Four protons in the 0h11/2 shell with a schematic force: bounds on the lowest I = 2 level

Four protons occupy one j = 11/2 orbit, a finite basis of 12 states. In MeV,
H = −n₀ − 3 n₂ + 3 n₈ − n₁₀,
where n_J counts the pairs of angular momentum J = 0, 2, …, 10. Bound E, the lowest of the three levels with total spin I = 2.

Bounds are rounded outwards (lower ones down, upper ones up), and the certificate's collected terms down. Gaps and percentages come from the printed numbers.

⟨H⟩ depends only on the mean n_J ≥ 0, so minimizing it under any conditions that every state obeys bounds E from below. There are 4·3/2 = 6 pairs, so E ≥ 6·(−3) = −18. Written as a sum over pairs, I² fixes X = 6 n₂ + 20 n₄ + 42 n₆ + 72 n₈ + 110 n₁₀ at I(I + 1) + 4·2·j(j + 1) = 6 + 286 = 292. These sum rules give −13.08, at n₂ = 46/13 and n₁₀ = 32/13.

The square of the rank-k multipole operator (k = 2, …, 11) can't be negative. Recoupled into pairs, it is G_k = 4 + 2 Σ R_k(J) n_J ≥ 0, with R_k(J) = −12{11/2 11/2 J; 11/2 11/2 k} (a 6j symbol). With v particles unpaired (the seniority), the quasi-spin Casimir gives n₀ = (4 − v)(10 − v)/24. The levels divide into 1 with v = 2 and 2 with v = 4, so n₀ ≤ 2/3.

Of these 11 inequalities the minimum violates two. Each step imposes the violated one that raises the bound most. Bounds come from the unrounded minima.
1. G₃ = 4 − (6006 n₀ + 3198 n₂ − 1058 n₄ − 2730 n₆ + 294 n₈ + 2574 n₁₀)/3003 is −1.88 there. Imposing G₃ ≥ 0 gives E ≥ −10.80, at n₂ = 81/28, n₆ ≈ 0.987 and n₁₀ ≈ 2.12. In its place, G₁₁ (which was −0.28) would give −12.22.
Now all 11 hold. For a certificate, subtract the conditions with rounded multipliers, collect terms, and give all 6 pairs the lowest coefficient:
H ≥ H − 1.21 G₃ − 0.0168 (X − 292)
≥ 0.065 + 1.420 n₀ − 1.813 n₂ − 0.763 n₄ − 1.806 n₆ + 1.908 n₈ − 1.811 n₁₀
≥ 0.065 − 6·1.813 ≥ −10.82. The unrounded certificate, which isn't printed, proves the stronger −10.80.
Leaving out one group at a time, the linear program falls to −13.08 without the odd-rank G_k, and can spare seniority or the even-rank G_k.

Trial states in this sector bound E from above. The one of seniority 2, with n_J ≈ 0.67, 1.23, 0.95, 0.80, 0.69, 1.65, gives E ≤ −3.93. One of greatest G₂, with n_J ≈ 0.55, 1.07, 1.62, 0.71, 0.07, 1.99, gives E ≤ −5.53. The best I = 2 vector in 31 determinants (10 ms), with n_J ≈ 0.47, 1.11, 1.65, 0.74, 0.05, 1.98, gives E ≤ −5.63. The best vector's excess of 5.19 MeV over −10.82 comes from the certificate's terms (multiplier times value in the unrounded state), led by 1.05·1.65 for n₄ (33%), 1.21·1.43 for G₃ (33%), 3.233·0.473 for n₀ (29%) and 3.721·0.0476 for n₈ (3%). The other 2% is rounding and smaller terms.

For O of the form a†a†a† (T1) or a†a†a (T2), the three-body terms of O†O + OO† ≥ 0 cancel, which leaves 28 matrix conditions on the n_J, of size ≤ 6. Step 1 violates eleven, above all T2 at rank 5/2. That one implies −37 n₀ − 61 n₂ + 228 n₄ + 47 n₆ + 55 n₈ − 27 n₁₀ ≥ 0, where step 1 has −187, and this cut alone gives −9.89. With all 28, a minimum (uncertified) has n_J ≈ 0.00, 2.24, 0.65, 1.12, 0.00, 1.98.
conditions | E ≥ | gap | time
sum rules | −13.08 | 108% | <1 ms
linear program | −10.80 | 75% | <1 ms
+ T1 | −10.80 | 75% | 10 ms
+ T2 | −8.70 | 44% | 40 ms
Gaps to the upper bound are shares of the 6.90 MeV of binding below 1.27, the mean energy of all states. So −8.70 ≤ E ≤ −5.63 MeV, with the lower bound from the T2 row, whose own certificate isn't printed.

Nearby spins have these numbers of levels, two lower bounds and upper bound.
I | levels | linear program | + T1, T2 | E ≤
0 | 2 | −10.90 | −8.56 | −3.25
2 | 3 | −10.80 | −8.70 | −5.63
3 | 1 | −10.70 | −8.62 | 1.26
4 | 4 | −10.57 | −8.43 | −7.16
5 | 2 | −10.40 | −8.07 | 0.54
6 | 4 | −10.20 | −7.63 | −4.96
7 | 2 | −9.96 | −7.11 | −0.91
8 | 4 | −9.69 | −6.52 | −3.73
The ground state lies at or below −7.16. Run on all 15 possible spins, listed or not, the linear program leaves I ≤ 14 for it, the least bound among the rest being −5.15 at I = 16. Adding T1 and T2 leaves I ≤ 6, the least bound among the rest being −7.11 at I = 7.